A two-dimensional donor in a lens-shaped cavity and an electric field

Hard parabolas keep an electron to r + z < 4 and r − z < 6, with H = −½∇² − 1/r − 0.05z, in effective atomic units. Enclose E, the lowest level that is odd in y, in the continuum (y, z) plane.

Bounds are rounded outwards (lower ones down, upper ones up), as are the least and greatest ratios before they are added. Gaps come from the printed numbers.

The cavity runs from z = −3 to 2, so the free atom gives E ≥ −2/9 − 0.1.

With ξ = r + z, η = r − z and ψ = y f(ξ)g(η), r(H − ε)ψ/ψ = α(ξ) + β(η) − 1, where
  αf = −ξf″ − 1.5f′ + (−0.0125ξ² − ½εξ)f,
  βg = −ηg″ − 1.5g′ + (0.0125η² − ½εη)g.
For positive f and g that vanish at the wall, min α + min β ≥ 1 proves E ≥ ε, and max α + max β ≤ 1 proves E ≤ ε, since (H − ε)ψ/ψ then has one sign (Barta). Put ξ = 4t in f and η = 6t in g, with derivatives in t from now on. When a quotient's numerator and denominator are expanded in t^j(1 − t)^(n − j), it is a weighted mean of the ratios of their coefficients.

At ε = 0.02:
  αf = −0.25t f″ − 0.375f′ − (0.04t + 0.2t²)f, and a finite α needs f″(1) = −(3/2)f′(1),
  f = (1 − t)(22 − 11t + t²) = 22 − 33t + 12t² − t³,
  α = (99/8 − 3.505t − 3.96t² + 2.16t³ − 0.2t⁴)/(22 − 11t + t²),
  with ratios (99/8)/22 ≈ 0.5625, 45.995/77 ≈ 0.5973, 59.775/100 ≈ 0.5978, 33.225/57 ≈ 0.5829, 6.87/12 ≈ 0.5725.
  βg = −(1/6)t g″ − 0.25g′ − (0.06t − 0.45t²)g, and a finite β needs g″(1) = −(3/2)g′(1),
  g = (1 − t)(37 − 28t + 2t² + 9t³ − 5t⁴ + t⁵) = 37 − 65t + 30t² + 7t³ − 14t⁴ + 6t⁵ − t⁶,
  β = (16.25 − 10.97t − 2.67t² + 8.28t³ − 6.14t⁴ + 4.35t⁵ − 2.31t⁶ + 0.45t⁷)/(37 − 28t + 2t² + 9t³ − 5t⁴ + t⁵),
  with ratios 16.25/37 ≈ 0.4392, 102.78/231 ≈ 0.4449, 272.76/611 ≈ 0.4464, 399.13/894 ≈ 0.4465, 349.63/786 ≈ 0.4448, 185.61/417 ≈ 0.4451, 55.67/124 ≈ 0.4490, 7.24/16 ≈ 0.4525.
Since 0.562 + 0.439 > 1, E ≥ 0.02.

At ε = 0.05:
  αf = −0.25t f″ − 0.375f′ − (0.1t + 0.2t²)f,
  f = (1 − t)(36 − 17t + t²) = 36 − 53t + 18t² − t³,
  α = (19.875 − 6.225t − 5.5t² + 3.3t³ − 0.2t⁴)/(36 − 17t + t²),
  with ratios 19.875/36 ≈ 0.5521, 73.275/127 ≈ 0.5770, 95.075/166 ≈ 0.5727, 53.125/95 ≈ 0.5592, 11.25/20 ≈ 0.5625.
  6βg = −t g″ − 1.5g′ − (0.9t − 2.7t²)g,
  g = (1 − t)(62 − 42t − 2t² + 17t³ − 9t⁴ + 2t⁵) = 62 − 104t + 40t² + 19t³ − 26t⁴ + 11t⁵ − 2t⁶,
  β = (156 − 99.8t − 38.3t² + 112.9t³ − 98.7t⁴ + 54t⁵ − 26.1t⁶ + 5.4t⁷)/[6(62 − 42t − 2t² + 17t³ − 9t⁴ + 2t⁵)],
  with ratios 156/372 ≈ 0.4194, 992.2/2352 ≈ 0.4219, 2638.9/6288 ≈ 0.4197, 3884.4/9282 ≈ 0.4185, 3433.9/8214 ≈ 0.4181, 1831.3/4374 ≈ 0.4187, 539.1/1302 ≈ 0.4141, 65.4/168 ≈ 0.3893.
Since 0.577 + 0.422 < 1, E ≤ 0.05.

Polynomials fitted to flatten α and β do better, and are checked exactly. Numerical solutions guide the fits and each ε. The ranges are taken at ε ≈ E, and gaps are relative to the rise 0.261 above the free level. Degree 2 gave no enclosure.
degree | range of α | range of β | lower | upper | relative gap | seconds
3 | 0.021 | 0.027 | 0.013 | 0.069 | 0.21 | 0.2
4 | 0.0090 | 0.021 | 0.029 | 0.054 | 0.096 | 0.2
6 | 1.2e-5 | 3.5e-5 | 0.038771 | 0.038806 | 1.3e-4 | 0.1
8 | 1.1e-7 | 3.7e-6 | 0.0387873 | 0.0387902 | 1.1e-5 | 0.2
11 | 1.8e-11 | 2.0e-9 | 0.0387887588 | 0.0387887603 | 5.7e-9 | 0.2
α and β approach the separation constants 0.5713 and 0.4287 (uncertified).

Varying the limit on r + z:
limit on r + z | lower | upper
2.8 | 0.26047 | 0.26048
3.6 | 0.09441 | 0.09442
4 | 0.03878 | 0.03879
5.6 | −0.09151 | −0.09150